Bounds along a uniform stretch of NeC¹⁴⁺

Two electrons move in the continuum around fixed nuclei: Ne and C are a distance R apart. In atomic units Ĥ = h₁ + h₂ + 1/r₁₂ + 60/R, with h = −∇²/2 − 10/r_Ne − 6/r_C, and the last term of Ĥ is the Coulomb energy among the centres. The point group is C∞v, of whose rotations about the z axis only multiples of 45° are used to sort the states. Enclose the lowest singlet and triplet at R = 0.25, 0.4 and 1, and the two-electron levels between those sizes.

Bounds are rounded outwards (lower ones down, upper ones up), with a²L rounded down and the tangents' coefficients up. Gaps come from the printed numbers.

Certified lower bounds on the lowest few levels of h are:

R | 1σ | 2σ | 3σ | 1π
0.25 | −75.674 | −40.629 | −23.861 | −27.728
0.4 | −65.502 | −39.773 | −21.263 | −24.769
1 | −56.018 | −28.238 | −19.829 | −18.379

The electrons' repulsion is positive, so filling those levels gives a lower bound, called bare. Bazley's bound restores part of the repulsion, by the Cauchy–Schwarz inequality 1/r₁₂ ≥ (Q r₁₂ Q)⁻¹ on a set Q of orbital pairs. Correlated Gaussians give the upper bound. If that lies below Bazley's bound ρ on the next level of the same symmetry (or a later one, if several are treated together), their residual, weighted by the inverse kinetic energy, gives a third lower bound (Temple and Lehmann). The lowest singlet has no node and so is totally symmetric, while for other spins the lower bounds are taken over every symmetry and Gaussians are tried in the likeliest. The leading configurations' weights are uncertified. These first tables omit the Coulomb energy among the centres, and give in brackets the gap to the upper bound as a share of the trial function's mean electron repulsion W.

R | lowest singlet found | W | bare | Bazley | ρ | best enclosure
0.25 | ¹Σ⁺ (1σ)² over 99% | 5.868 | −151.348 | −145.868 (9.1%) | −111.98 | [−145.3313030, −145.3312554] (0.00081%)
0.4 | ¹Σ⁺ (1σ)² over 99% | 5.731 | −131.004 | −125.677 (10%) | −102.17 | [−125.0855523, −125.0855029] (0.00086%)
1 | ¹Σ⁺ (1σ)² over 99% | 5.934 | −112.036 | −106.611 (12%) | −83.2 | [−105.9269573, −105.9269183] (0.00066%)

R | lowest triplet found | W | bare | Bazley | ρ | best enclosure
0.25 | ³Σ⁺ 1σ 2σ over 99% | 3.151 | −116.303 | −113.187 (2.4%) | −97.35 | [−113.113419, −113.112735] (0.022%)
0.4 | ³Σ⁺ 1σ 2σ over 99% | 2.488 | −105.275 | −102.799 (2.1%) | −84.7 | [−102.748262, −102.747992] (0.011%)
1 | ³Σ⁺ 1σ 2σ over 99% | 1.052 | −84.256 | −83.199 (1.4%) | −73.88 | [−83.184715, −83.183926] (0.075%)

R | triplet − singlet with Bazley's bounds | with the best
0.25 | [32.1442554, 32.755265] | [32.2178364, 32.2185680]
0.4 | [22.2865029, 22.929008] | [22.3372409, 22.3375603]
1 | [22.7279183, 23.427074] | [22.7422033, 22.7430313]

Scaling lengths by R turns R²Ĥ into a kinetic energy plus R times a fixed potential, so for the total energy R²E is concave. At each size a, adding the centres' unrounded energy gives totals L ≤ E ≤ U. Chords of a²L bound R²E from below, and the trial function, of kinetic energy T, gives the tangent a²T + a(U − T)R from above. U is raised by 0.0001, which covers the rounding of T for R ≥ a/2.

a | singlet [L, U] | T | a²L | tangent | halfway to the next size
0.25 | [94.6686, 94.6689] | 94.6099 | 5.9167 | 5.9132 + 0.0148R | E(0.325) ∈ [46.8, 56.1]
0.4 | [24.9144, 24.9146] | 90.8360 | 3.9863 | 14.5338 − 26.3685R | E(0.7) ∈ [−43, −8]
1 | [−45.9270, −45.9268] | 93.8425 | −45.9270 | 93.8425 − 139.7693R | —

a | triplet [L, U] | T | a²L | tangent | halfway to the next size
0.25 | [126.8865, 126.8874] | 92.5372 | 7.9304 | 5.7836 + 8.5876R | E(0.325) ∈ [73.3, 80.7]
0.4 | [47.2517, 47.2522] | 79.2484 | 7.5602 | 12.6798 − 12.7984R | E(0.7) ∈ [−16, 8]
1 | [−23.1848, −23.1838] | 67.5208 | −23.1848 | 67.5208 − 90.7046R | —